Quantum bond vibrations in a C₁₆H₁₂ skeleton with one four-membered ring and two six-membered rings

In a Su–Schrieffer–Heeger model without Coulomb terms, 16 π electrons in all, each of spin ½, move on 16 carbon atoms, bonded along 1–2–3–4–5–6–7–8–9–10–11–12–13–14–3, 4–11, 5–10, 6–15–16. The one-electron matrix h has −t on each of the 18 bonds, and each t is the coordinate of its own untruncated oscillator, with the potential (t − 1)²/κ and the quantum ω. In units of an unstrained bond's hopping, κ = 0.6 and ω = 0.1. Enclose the ground energy E, counted from the free oscillators' zero-point energy.

Bounds are rounded outwards (lower ones down, upper ones up), and both terms of a bond's energy are rounded so as to lower it. The tables' gaps come from the printed numbers.

At t = 1, det(x + h) = (x² − x − 1)(x² + x − 1)(x⁶ − x⁵ − 7x⁴ + 4x³ + 11x² − 4x − 3)(x⁶ + x⁵ − 7x⁴ − 4x³ + 11x² + 4x − 3). The occupied Hückel levels are −2.588, −1.978, −1.618, −1.342, −1.332, −0.807, −0.618, −0.407, which before rounding give −21.378. A Lewis structure that doubles 1–2, 3–14, 4–11, 5–10, 6–7, 8–9, 12–13, 15–16, at t = 1.6, gives E ≤ −8·2.6 = −20.8.

At any geometry the electrons' energy is at least −tr|X|, with X = h − μ, and tr|X| ≤ tr(A + XA⁻¹X)/2 for every matrix A > 0. That is quadratic in the t's, so H lies above a set of softened harmonic oscillators. For μ = 0 and a diagonal A, each atom adds −A/2. A bond gains −ct², with c the mean of 1/A on its two atoms, and its ground energy is −c/(1 − κc) + (ω/2)(√(1 − κc) − 1).
A = 2.1, as in McClelland's bound, gives E ≥ −16·1.05 − 18(0.6667 + 0.0078) = −28.941. Better, take A = 1.5 on the two atoms with one bond, 2 on the eight atoms with two bonds and 2.4 on the six atoms with three bonds:
two bonds of type 1–2: c = 7/12, 1 − κc = 13/20, energy −0.8975 − 0.0097
four bonds of type 2–2: c = 1/2, 1 − κc = 7/10, energy −0.7143 − 0.0082
six bonds of type 2–3: c = 11/24, 1 − κc = 29/40, energy −0.6322 − 0.0075
six bonds of type 3–3: c = 5/12, 1 − κc = 3/4, energy −0.5556 − 0.0067
So E ≥ −(2·1.5 + 8·2 + 6·2.4)/2 − 2·0.9072 − 4·0.7225 − 6·0.6397 − 6·0.5623 = −28.6164.

From above, relaxing the bonds to t = 1 + κp, with p the bond order, moves the levels to −3.40, −2.71, −2.16, −1.90, −1.80, −1.21, −0.96, −0.72, at an elastic cost of 4.197. From the unrounded levels, that determinant gives E ≤ −25.533, and mixing in states with one phonon and one electron–hole pair gives E ≤ −25.582 (20 ms). The unrounded levels' HOMO–LUMO gap goes from 0.813 to 1.448. The tables give upper minus lower bound relative to the upper bound's gain over Hückel, here 4.204. The choice A = |X|, with μ at the Fermi level, makes the inequality exact at one geometry. At the relaxed one its diagonal is 1.46, 1.88, 2.10, 1.96, 1.96, 2.10, 1.79, 1.85, 1.82, 2.01, 2.01, 1.82, 1.85, 1.79, 1.88, 1.46. The first two rows are worked above, and each later bound is a separate certificate with a full matrix A.
A | E ≥ | gap
a number | −28.941 | 80%
by number of bonds | −28.6164 | 72%
|X| with every t ≈ 1.36 | −26.144 | 13%
|X| at the relaxed geometry | −25.743 | 3.8%
optimized (5 ms) | −25.741 | 3.8%

At the relaxed geometry the comparison potential touches the true one and is convex, so for classical nuclei that geometry is the global minimum (to 10⁻⁶ in energy). The optimized A leaves frequencies of 0.63 to 0.88 times ω. Against the determinant it loses 0.208, 0.92% of that in the potential's minimum and 99.08% in zero-point energy, while the phonon admixture gains 0.049. Uncertified:
bonds | Hückel p | relaxed t | mean t in the lower bound
1–2, 15–16 | 0.90 | 1.56 | 1.55
2–3, 6–15 | 0.42 | 1.21 | 1.21
3–4, 5–6 | 0.62 | 1.39 | 1.38
3–14, 6–7 | 0.56 | 1.34 | 1.34
4–5 | 0.30 | 1.15 | 1.16
4–11, 5–10 | 0.56 | 1.35 | 1.34
7–8, 13–14 | 0.71 | 1.43 | 1.42
8–9, 12–13 | 0.61 | 1.36 | 1.36
9–10, 11–12 | 0.68 | 1.42 | 1.41
10–11 | 0.26 | 1.13 | 1.14

one change | range of relaxed t | E ≥, relaxed A | E ≥, optimized A | E ≤ | gap
ω = 0.03 | as above | −25.597 | −25.597 | −25.548 | 1.2%
ω = 0.3 | as above | −26.160 | −26.143 | −25.667 | 11%
ω = 0.5 | as above | −26.577 | −26.533 | −25.741 | 18%
ω = 1 | as above | −27.620 | −27.459 | −25.887 | 35%
κ = 0.1 | 1.03 to 1.09 | −22.108 | −22.108 | −22.074 | 4.9%
κ = 0.2 | 1.05 to 1.18 | −22.836 | −22.836 | −22.773 | 4.5%
κ = 0.3 | 1.07 to 1.28 | −23.564 | −23.563 | −23.473 | 4.3%
κ = 1.2 | 1.22 to 2.14 | −30.103 | −30.099 | −29.836 | 3.1%
κ = 1.5 | 1.26 to 2.44 | −32.288 | −32.283 | −31.979 | 2.9%